Young-diagram inequalities for an SU(4) strip with three sites, one triangle and one square per cell

For each n ∈ ℤ, the sites aₙ, bₙ and cₙ have four states (colours), P swaps two sites, and

H = Σₙ [P(aₙ, bₙ) + P(aₙ, cₙ) + P(cₙ, aₙ₊₁) + P(aₙ, aₙ₊₁) + P(bₙ, bₙ₊₁)].

Bound the ground-state energy per cell, e, in exact rationals.

Bounds are rounded outwards (lower ones down, upper ones up), but values after ≈ are rounded to the nearest. The gap and percentages come from the printed bounds.

Averaged over n, let x = ⟨P(aₙ, bₙ)⟩, y = ⟨P(aₙ, cₙ) + P(cₙ, aₙ₊₁)⟩/2, z = ⟨P(aₙ, aₙ₊₁)⟩ and u = ⟨P(bₙ, bₙ₊₁)⟩, so that e = x + 2y + z + u. A block here is two groups of sites, with one coupling inside each and one between them. The sum P(A) of all swaps in a group equals Σ(column − row) over the boxes of its Young diagram, which has at most four rows and is written by row lengths. The swaps across are P(A; B) = P(A ∪ B) − P(A) − P(B), and α⊗β → γ gives the diagrams of A, B and A ∪ B. A block's lowest level, averaged over its images under the lattice's symmetries, is a linear inequality on the means, and a linear program combines these.

Single bonds give x ≥ −1, y ≥ −1, z ≥ −1 and u ≥ −1, so e ≥ −1 − 2 − 1 − 1 = −5. Such blocks of three or four gain nothing in x, y, z and u alone.

Blocks of five sites:
- P(c₁, b₂, c₂, a₃; a₂) is least for [211]⊗[1] → [2111], at −5 + 2 = −3, so x + 2y + z ≥ −3 (the last optimum had −4).
Then e = (x + 2y + z) + u ≥ −3 − 1 = −4. An optimal point is x = −3/4, y = −3/4, z = −3/4, u = −1.

Blocks of up to six sites:
- P(a₁, c₁, b₂, c₂, a₃; a₂) is least for [221]⊗[1] → [2211], at −5 + 2 = −3, tied with [311]⊗[1] → [3111], so x + 2y + 2z ≥ −3 (was −15/4).
- 2P(a₁, a₂; c₁) − P(a₁, a₂) is least for [11]⊗[1] → [111], at 2(−3 + 1) − (−1) = −3, tied with [2]⊗[1] → [21], so 4y − z ≥ −3.
Then e = (2/5)x + (3/5)(x + 2y + 2z) + (1/5)(4y − z) + u ≥ −2/5 − 9/5 − 3/5 − 1 = −19/5 = −3.8. An optimal point is x = −1, y = −4/5, z = −1/5, u = −1.

Bring in the uncoupled p = ⟨P(aₙ, bₙ₊₁) + P(bₙ, aₙ₊₁)⟩/2, which must cancel in the end:
- 2P(b₁, c₁, b₂; a₁, a₂) − P(a₁, a₂) is least for [111]⊗[2] → [2111], at 2(−5 + 3 − 1) − 1 = −7, tied with [21]⊗[11] → [2111] and [21]⊗[2] → [221], so 4x + 4y − z + 4p ≥ −7.
- 2P(b₁, a₂; b₂) − P(b₁, a₂) is least for [11]⊗[1] → [111], at 2(−3 + 1) − (−1) = −3, tied with [2]⊗[1] → [21], so 2x + 2u − p ≥ −3.
Then e = (3/5)(x + 2y + 2z) + (1/30)(4x + 4y − z + 4p) + (2/15)(2x + 2u − p) + (1/6)(4y − z) + (11/15)u ≥ −9/5 − 7/30 − 2/5 − 1/2 − 11/15 = −11/3 ≈ −3.6667. An optimal point is x = −2/3, y = −5/6, z = −1/3, u = −1, p = −1/3.

Bring in the uncoupled q = ⟨P(bₙ, bₙ₊₂)⟩, which must cancel in the end:
- 2P(b₁, b₂, a₃; a₂, b₃) − P(a₂, b₃) is least for [111]⊗[2] → [2111], at 2(−5 + 3 − 1) − 1 = −7, tied with [21]⊗[11] → [2111] and [21]⊗[2] → [221], so 4x + 2z + 2u + p + 2q ≥ −7.
- 3P(b₁, a₂, b₃; b₂) − P(b₁, a₂, b₃) is least for [111]⊗[1] → [1111], at 3(−6 + 3) − (−3) = −6, tied with [21]⊗[1] → [211] and [3]⊗[1] → [31], so 3x + 6u − 2p − q ≥ −6.
- 2P(b₁, b₃; b₂) − P(b₁, b₃) is least for [11]⊗[1] → [111], at 2(−3 + 1) − (−1) = −3, tied with [2]⊗[1] → [21], so 4u − q ≥ −3.
Then e = (25/47)(x + 2y + 2z) + (4/47)(4x + 2z + 2u + p + 2q) + (2/47)(3x + 6u − 2p − q) + (11/47)(4y − z) + (3/47)u + (6/47)(4u − q) ≥ −75/47 − 28/47 − 12/47 − 33/47 − 3/47 − 18/47 = −169/47 ≈ −3.5957. An optimal point is x = −23/47, y = −40/47, z = −19/47, u = −1, p = −11/47, q = −1.

All two-group blocks of up to six among seven consecutive sites (ordered a₁, b₁, c₁, a₂, …), with 13 unknowns, give e ≥ −3.5449 from 12 inequalities, a separate certificate that is not printed. The uncoupled p and q were picked with hindsight, by trying subsets of the means in this program's certificate.

From above, take products of antisymmetrized blocks. A swap is −1 inside one, and between blocks its mean is the chance of equal colours. Periods of 1, 2, 3 and 4 cells were searched.
- Single sites, repeated every two cells: give colour 1 to a₁, b₂, colour 2 to b₁, c₁, c₂ and colour 3 to a₂. Then x = 0, y = 0, z = 0 and u = 0, so e ≤ 0.
- Pairs, repeated every four cells: antisymmetrize b₁b₂ in colours {1, 2}, c₁a₂ in colours {2, 3}, c₂a₃ in colours {1, 4}, b₃b₄ in colours {3, 4}, c₃a₄ in colours {2, 3} and c₄a₅ in colours {1, 4}. Then x = 1/4, y = (−4×1 + 4×0)/8 = −1/2, z = 0 and u = (−2×1 + 2×0)/4 = −1/2, so e ≤ −5/4 = −1.25.
- Up to four sites, repeated every four cells: antisymmetrize b₁b₂ in colours {1, 2}, c₁a₂c₂a₃ in a singlet, b₃b₄ in colours {3, 4} and c₃a₄c₄a₅ in a singlet. Then x = 1/4, y = (−6×1 + 2×1/4)/8 = −11/16, z = (2×1/4 − 2×1)/4 = −3/8 and u = (−2×1 + 2×0)/4 = −1/2, so e ≤ −2.

Numerically, weighted clusters of 8 sites certify e ≥ −3.288 (1 s for the best cluster tried), and a matrix-product state of bond dimension 32 certifies e ≤ −2.667 (11 s). The gap between the rational bounds −3.5449 (from all two-group blocks) and −2 is 1.545, about 39% of the best upper bound's depth below the infinite-temperature energy of 1.25.

The matrix-product state has x = −0.169, y = −0.748, z = −0.356, u = −0.647, p = 0.325 and q = −0.145 (uncertified).